Bottom of the lowest band, from local energies, in a hexagonal lattice with space group P6/m

A particle in the infinite continuum has H = −∇² + V, where

V = −0.8 C₁ + 0.3 C₂
C₁ = [cos x + cos y + cos(x − y)] cos z
C₂ = cos(3x − y) + cos(2x − 3y) + cos(x + 2y)

The coordinates are the phases bᵢ·r of the cell's reciprocal basis, so ∇² = ∂x² + ∂x∂y + ∂y² + 0.5∂z², with energies in units of ħ²b₁²/2m. Reciprocal vectors G = (h, j, l) have integer entries, and |G|² = h² + hj + j² + 0.5l². Bound the least energy E₀, which is measured from V's mean.

Bounds are rounded outwards (lower ones down, upper ones up). Percentages come from the printed numbers.

Term by term V ≥ −(0.8×3 + 0.3×3) = −3.3, and subdividing the cell proves V ≥ v = −1.96. To improve on E₀ ≥ −1.96, write H = (∇ + ∇S)†·(∇ + ∇S) + ε, with S real and periodic. Here ε = V + ∇²S − |∇S|² is the local energy of exp(−S). The first term is nonnegative and annihilates exp(−S), so min ε ≤ E₀ ≤ max ε (Barta).

Build S from C₁ and C₂. Each symmetrized wave C below has −∇²C = tC, so its coefficient in ∇Cᵢ·∇Cⱼ is that in CᵢCⱼ times (tᵢ + tⱼ − t)/2.

wave | t | size at most
C₁ | 1.5 | 3
C₂ | 7 | 3
C₃ = cos x + cos y + cos(x − y) | 1 | 3
C₄ = cos 2z | 2 | 1
C₅ = cos(2x − y) + cos(x − 2y) + cos(x + y) | 3 | 3
C₆ = [cos x + cos y + cos(x − y)] cos 2z | 3 | 3
C₇ = [cos(2x − y) + cos(x − 2y) + cos(x + y)] cos z | 3.5 | 3
C₈ = cos 2x + cos 2y + cos(2x − 2y) | 4 | 3
C₉ = [cos 2x + cos 2y + cos(2x − 2y)] cos z | 4.5 | 3
C₁₀ = [cos(2x − y) + cos(x − 2y) + cos(x + y)] cos 2z | 5 | 3
C₁₁ = [cos 2x + cos 2y + cos(2x − 2y)] cos 2z | 6 | 3
C₁₂ = [cos(3x − 2y) + cos(2x + y) + cos(x − 3y)] cos z | 7.5 | 3
C₁₃ = [cos 3x + cos 3y + cos(3x − 3y)] cos z | 9.5 | 3
C₁₄ = [cos(4x − 2y) + cos(2x − 4y) + cos(2x + 2y)] cos z | 12.5 | 3
C₁₅ = [cos(4x − y) + cos(3x − 4y) + cos(x + 3y)] cos z | 13.5 | 3
C₁₆ = cos(5x − 4y) + cos(4x + y) + cos(x − 5y) | 21 | 3
C₁₇ = cos(6x − 2y) + cos(4x − 6y) + cos(2x + 4y) | 28 | 3

C₁² = 3/4 + (1/2) C₃ + (3/4) C₄ + (1/2) C₅ + (1/2) C₆ + (1/4) C₈ + (1/2) C₁₀ + (1/4) C₁₁, so |∇C₁|² = 9/8 + (1/2) C₃ + (3/8) C₄ − (1/8) C₈ − (1/2) C₁₀ − (3/8) C₁₁
C₁C₂ = (1/2) C₇ + (1/2) C₉ + (1/2) C₁₂ + (1/2) C₁₃ + (1/2) C₁₄ + (1/2) C₁₅, so ∇C₁·∇C₂ = (5/4) C₇ + C₉ + (1/4) C₁₂ − (1/4) C₁₃ − C₁₄ − (5/4) C₁₅
C₂² = 3/2 + C₂ + C₁₆ + (1/2) C₁₇, so |∇C₂|² = 21/2 + (7/2) C₂ − (7/2) C₁₆ − (7/2) C₁₇

For S = s₁C₁ + s₂C₂, ε has mean −1.125 s₁² − 10.5 s₂², and its terms include C₁ times −0.8 − 1.5 s₁ and C₂ times 0.3 − 7 s₂ − 3.5 s₂².

The coefficients −8/15 and 3/70 would make ∇²S cancel V. Tuned for a term-by-term estimate, S = −0.27 C₁ + 0.042 C₂ gives
ε = −0.1005345 − 0.395 C₁ − 0.000174 C₂ − 0.03645 C₃ − 0.0273375 C₄ + 0.02835 C₇ + 0.0091125 C₈ + 0.02268 C₉ + 0.03645 C₁₀ + 0.0273375 C₁₁ + 0.00567 C₁₂ − 0.00567 C₁₃ − 0.02268 C₁₄ − 0.02835 C₁₅ + 0.006174 C₁₆ + 0.006174 C₁₇.
The waves add up to at most 1.9182 in size, so E₀ ≥ −2.019, which is no better than v.

Tuned for the true minimum, S = −0.33 C₁ + 0.04 C₂ gives
ε = −0.1393125 − 0.305 C₁ + 0.0144 C₂ − 0.05445 C₃ − 0.0408375 C₄ + 0.033 C₇ + 0.0136125 C₈ + 0.0264 C₉ + 0.05445 C₁₀ + 0.0408375 C₁₁ + 0.0066 C₁₂ − 0.0066 C₁₃ − 0.0264 C₁₄ − 0.033 C₁₅ + 0.0056 C₁₆ + 0.0056 C₁₇.
At (0, 0, 0), ε ≈ −0.855, and subdivision proves −0.864 ≤ ε ≤ 0.98 everywhere.

Since min ε is concave in S, it can be maximized numerically, and then proved by subdivision. The listed waves join S in order of their terms' sizes in the last ε above. The shortfall is measured from the upper end of −0.4257 ≤ E₀ ≤ −0.4256, which Ritz's method and a Schur complement give in 460 fully symmetric functions (the ground state is positive, so it has that symmetry).

waves in S | rounded coefficients of C₁, C₂ | E₀ ≥ | relative shortfall | time
C₁ and C₂ | −0.33, 0.040 | −0.864 | 103% | 0.1 s
+ C₃, C₁₀ | −0.44, 0.032 | −0.725 | 70% | 0.3 s
+ C₇, C₁₁, C₁₅ | −0.49, 0.032 | −0.629 | 48% | 3.0 s
+ C₄, C₈, C₉, C₁₂, C₁₄ | −0.43, 0.029 | −0.560 | 32% | 0.7 s
+ C₅, C₆, C₁₃, C₁₆, C₁₇ | −0.51, 0.032 | −0.544 | 28% | 0.9 s
+ 17 more from the previous row's ε | −0.48, 0.035 | −0.454 | 6.7% | 1.6 s

The dual of the first row minimizes the energy over densities subject only to the uncertainty relation ⟨−∇²⟩ ≥ (9/16) ⟨C₁⟩²/⟨9/8 + (1/2) C₃ + (3/8) C₄ − (1/8) C₈ − (1/2) C₁₀ − (3/8) C₁₁⟩ and those for other mixtures of C₁ and C₂. These means are uncertified:

mean of | relaxed density | ground state
C₁ | 1.4 | 1.2
C₂ | −0.44 | −0.03
−∇² | 0.41 | 0.55

Second-order perturbation theory gives −0.8²×(3/4)/1.5 − 0.3²×(3/2)/7 ≈ −0.3393, which is provably too high, by about 20% of |E₀|.